Casimir inequalities for the spin-(3/2, ½, ½, ½, ½) Heisenberg chain of corner-sharing octahedra

Each cell n ∈ ℤ has spins aₙ, bₙ, cₙ, dₙ and fₙ of lengths 3/2, ½, ½, ½ and ½ (ħ = 1), and

H = Σₙ [aₙ·bₙ + aₙ·cₙ + aₙ·dₙ + aₙ·fₙ + bₙ·aₙ₊₁ + cₙ·aₙ₊₁ + dₙ·aₙ₊₁ + fₙ·aₙ₊₁ + 2 (bₙ·cₙ + bₙ·dₙ + cₙ·fₙ + dₙ·fₙ)].

Bound the ground-state energy per cell, e, in exact rationals by adding angular momenta.

Bounds are rounded outwards (lower ones down, upper ones up), but a fraction's decimal after ≈ is rounded to the nearest. The gap and percentages come from the printed bounds, and the one after “at most” is rounded up.

Averaged over n, let x = ⟨aₙ·bₙ + aₙ·cₙ + aₙ·dₙ + aₙ·fₙ + bₙ·aₙ₊₁ + cₙ·aₙ₊₁ + dₙ·aₙ₊₁ + fₙ·aₙ₊₁⟩/8 and y = ⟨bₙ·cₙ + bₙ·dₙ + cₙ·fₙ + dₙ·fₙ⟩/4, so that e = 8x + 8y. A block here is two groups of spins, with one coupling inside each and one between them. The pairs in a group of total length A add up to [A(A + 1) − Σs(s + 1)]/2, and groups of lengths A ≥ B have a scalar product in [−B(A + 1), AB]. A block's lowest level, averaged over its images under the lattice's symmetries, is a linear inequality on the means, and a linear program combines these.

Single bonds give x ≥ −5/4 and y ≥ −3/4, so e ≥ −10 − 6 = −16.

Blocks of three spins:
- b₁·(a₁ + a₂) ≥ −½×(3 + 1), so x ≥ −1 (the last optimum had −5/4).
- With b₁ + c₁ of length 0 or 1, 2 a₁·(b₁ + c₁) + 5 b₁·c₁ is at least 0 − 15/4 = −15/4 or −5 + 5/4 = −15/4, so 4x + 5y ≥ −15/4 (was −35/4).
Then e = (8/5)x + (8/5)(4x + 5y) ≥ −8/5 − 6 = −38/5 = −7.6. An optimal point is x = −1, y = 1/20.

Blocks of four spins:
- With b₁ + c₁ of length 0 or 1, (a₁ + a₂)·(b₁ + c₁) + 4 b₁·c₁ is at least 0 − 3 = −3 or −4 + 1 = −3, so x + y ≥ −3/4 (was −19/20).
Then e = 8(x + y) ≥ −6. An optimal point is x = −1, y = 1/4. Such blocks of five or six gain nothing in x and y alone.

All two-group blocks of up to six among nine consecutive spins (ordered a₁, b₁, c₁, d₁, f₁, a₂, …), with 10 unknowns, stay at −6.

From above, take products of blocks in which two groups at full length are coupled to their least total spin. The projection theorem gives the moments, and a bond between blocks has their product. Periods of 1 and 2 cells were searched.
- Single spins, repeated every cell: point a₁ up and b₁, c₁, d₁, f₁ down. Then x = −3/4 and y = 1/4, so e ≤ −4.
- Pairs, repeated every cell: couple a₁ with b₁ to total spin 1, pointing up, so that ⟨a₁·b₁⟩ = −5/4, ⟨aᶻ₁⟩ = 5/4 and ⟨bᶻ₁⟩ = −1/4; couple d₁ with f₁ to a singlet, so that ⟨d₁·f₁⟩ = −3/4; point c₁ down. Then x = (−5/4 + 4×0 − 2×5/8 − 5/16)/8 = −45/128 and y = (1/8 − 3/4 + 2×0)/4 = −5/32, so e ≤ −65/16 = −4.0625.
- Up to four spins, repeated every two cells: couple a₁ + a₂ (spin 3) with c₁ + d₁ (spin 1) to total spin 2, pointing up, so that, for example, ⟨a₁·c₁⟩ = −1, ⟨aᶻ₁⟩ = 4/3 and ⟨cᶻ₁⟩ = −1/3; couple c₂ + d₂ (spin 1) with f₂ to total spin ½, pointing down, so that, for example, ⟨c₂·f₂⟩ = −1/2, ⟨cᶻ₂⟩ = −1/3 and ⟨fᶻ₂⟩ = 1/6; point b₁, f₁, b₂ down. Then x = (−6×2/3 + 2×2/9 − 4×1 − 4×4/9)/16 = −7/12 and y = (6×1/6 − 2×1/2)/8 = 0, so e ≤ −14/3 ≈ −4.6667.

Numerically, locally translation-invariant density matrices on 9 spins certify e ≥ −6.00001 (0.7 s for the best cluster tried), and a matrix-product state of bond dimension 32 certifies e ≤ −5.861 (1 s). The gap between the rational bounds −6 and −14/3 is 1.33, about 23% of |e| ≈ 5.861. By the numerical bounds, the rational lower bound's own error is at most 11% of that gap.

The matrix-product state has x = −0.483 and y = −0.250 (uncertified).

With coupling J on the y bonds, e = 8x + 4Jy. Other blocks then matter too:
- b₁·(c₁ + d₁) ≥ −½×(1 + 1), so y ≥ −1/2.

J | optimal x, y | e ≥
0 to 2 | −1, 1/4 | −8 + J
2 to 4 | −1/4, −1/2 | −2 − 2J